Second-order bounds on the occupation of 1bg in trans-diazene

trans-Diazene, HNNH, is a chain H–N–N–H with dihedral angle τ (0° is cis), with its middle bond along z, lying in the yz plane when planar. It has N–H = 1.04 Å, N–N = 1.24 Å, ∠HNN = 107° and τ = 180°. Ĥ is the Coulomb Hamiltonian of 10 electrons (6 more are frozen) in 9 orbitals: 2bu² 3ag² 3bu² 1au² 4ag² of Hartree–Fock (RHF) in cc-pVDZ, and the 4 virtual combinations closest to the STO-3G space. Its rounded integrals define a finite-basis problem, not the continuum one. Energies are in Eh, with totals counted from E(RHF) = −110.007 Eh. The Fock levels are 2bu −0.928 (70% on N), 3ag −0.660 (73% on N), 3bu −0.640 (95% on N), 1au −0.510 (100% on N), 4ag −0.398 (87% on N), 1bg 0.214 (100% on N), 4bu 0.528 (65% on H), 5ag 0.601 (51% on H) and 5bu 0.821 (100% on N). Percentages are uncertified weights of orbitals on sets of like atoms and, below, of vectors in excitations i → a of the RHF determinant (only the largest are listed).

ψ is the lowest of 1402 ¹Ag states (in C₂h), and A is the occupation of 1bg, the number of electrons in that orbital. Operators are projected on these states. Enclose ⟨A⟩ in ψ with a width quadratic in the error of the trial states φ: the normalized Møller–Plesset wavefunctions through a given order. A sharp floor under the second level may be used. Bounds are rounded outwards. Widths are taken from the printed bounds; other table entries, intermediate steps and diagnostics use unrounded values.

As exceptions, shares of the width and ratios quoted in the text come from the printed numbers. The bound s on the sine of φ's angle to ψ is rounded up.

The one-electron matrix of A has the rounded eigenvalues 0 (×8), 1. Filling the unrounded ones from either end with 5 pairs gives A₋ = 0 ≤ A ≤ A₊ = 2. The second ¹Ag level (86% 4ag² → 1bg²), rounded down, is β = 0.273. A verified Cholesky factorization of Ĥ − β plus a rank-one term proves that only ψ lies below it (this step needs the whole matrix, and is not timed below). Let E and a be the means in φ, r = (Ĥ − E)φ, σ = ‖r‖ and f = (A − a)φ. By Temple and Eckart, the sine of φ's angle to ψ is at most s = σ/√(σ² + (β − E)²).

For x ⊥ φ, subtracting [Ĥ, |x⟩⟨φ| − |φ⟩⟨x|] from A leaves ⟨A⟩ unchanged since ψ is an eigenstate (the hypervirial theorem). In φ, the mean becomes a′ = a − 2⟨r, x⟩ and the spread ρ = ‖f − Kx‖, where K is Ĥ − E projected off φ. Splitting ψ along and across φ then puts ⟨A⟩ between a′ ∓ 2sρ + s²(A∓ − a′ ∓ 2σ‖x‖), and solving Kx ≈ f removes the term linear in s.

Order 4 has E = −0.1124 and σ = 0.01291, so s = 0.01291/√(0.01291² + 0.3854²) ≈ 0.0335. It has a = 0.08194, ‖f‖ = 0.3782 and ⟨r, f⟩ = −0.00109. On f, K has mean 1.0885 and root mean square 1.1857, so the best multiple is x = (1.0885/1.1857²) f = 0.774 f, with ρ = 0.3782×√(1 − (1.0885/1.1857)²) ≈ 0.150. With x minimizing ρ among m vectors f, Kf, …:
m | ms | ρ | ‖x‖ | a′ | 2sρ | lower | upper
0 | – | 0.378 | 0 | 0.08194 | 0.0253 | 0.056 | 0.110
1 | 11 | 0.150 | 0.293 | 0.08363 | 0.0100 | 0.073 | 0.096
2 | 28 | 0.0618 | 0.392 | 0.08482 | 0.00414 | 0.080 | 0.092
4 | 49 | 0.0168 | 0.423 | 0.08514 | 0.00113 | 0.0839 | 0.0885
8 | 75 | 0.00402 | 0.428 | 0.08520 | 0.000269 | 0.0848 | 0.0877
16 | 110 | 3.50×10⁻⁵ | 0.429 | 0.08520 | 2.34×10⁻⁶ | 0.0850 | 0.0874

At m = 16 the bounds are 0.08520 − 2.34×10⁻⁶ − 0.00112×(0.085 + 0.011) and 0.08520 + 2.34×10⁻⁶ + 0.00112×(1.915 + 0.011). The two terms in ρ are then 0.20% of the width, against 94% at m = 0. The last x is 85% 1au² → 1bg² and 6.1% 4ag² → 1bg², and its largest contributions to a′ − a are 0.0016 (1au² → 1bg²) and 0.00016 (RHF).

Diagonalization gives 0.0853030, from which these errors are counted. Each row uses the first m within 15% of its best width, and the last column divides its width by 0.0853, the distance from RHF's 0 to the uncertified true 0.0853 (A₋ or A₊ marks a bound no better than that):
φ | dimension | σ | s | error of a | of the last a′ | width at m = 0 | m used | lower | upper | relative width
RHF | 1 | 0.434 | 0.847 | −0.085 | −0.085 | 1.5 | 0 | A₋ | 1.5 | 18
order 1 | 72 | 0.148 | 0.370 | −0.041 | −0.010 | 0.52 | 4 | 0.03 | 0.37 | 4.0
order 2 | 734 | 0.0603 | 0.156 | −0.018 | −0.0020 | 0.22 | 8 | 0.078 | 0.132 | 0.63
order 3 | 1351 | 0.0274 | 0.0711 | −0.0077 | −0.00045 | 0.12 | 8 | 0.083 | 0.096 | 0.15
order 4 | 1402 | 0.0129 | 0.0335 | −0.0034 | −0.00010 | 0.054 | 16 | 0.0850 | 0.0874 | 0.028
order 6 | 1402 | 0.00301 | 0.00780 | −0.00062 | −6.0×10⁻⁶ | 0.013 | 16 | 0.08529 | 0.08542 | 0.0015
order 8 | 1402 | 0.000723 | 0.00188 | −0.00012 | −4.9×10⁻⁷ | 0.0030 | 16 | 0.0853021 | 0.0853094 | 8.6×10⁻⁵

For RHF the commutator gains less than 15%. From order 1 to order 8, s falls 200-fold, the plain width 170-fold and the corrected one 47000-fold. The largest changes of occupation from RHF are 3ag −0.026, 1au −0.079, 1bg +0.085, 4bu +0.024 and 5ag +0.025 (uncertified).

Changing N–N from 1.24 Å, with new orbitals, order 8 gives:
N–N | RHF | range | s | m | ρ | a′ | lower | upper
1.10 Å | 0 | [0, 2] | 0.0012 | 16 | 1.4×10⁻⁵ | 0.0583543 | 0.0583541 | 0.0583569
1.40 Å | 0 | [0, 2] | 0.0041 | 16 | 0.00011 | 0.126112 | 0.126109 | 0.126145
1.50 Å | 0 | [0, 2] | 0.0067 | 16 | 0.00021 | 0.157555 | 0.157544 | 0.157641

So ⟨A⟩ rises at each step from 1.10 Å to 1.50 Å.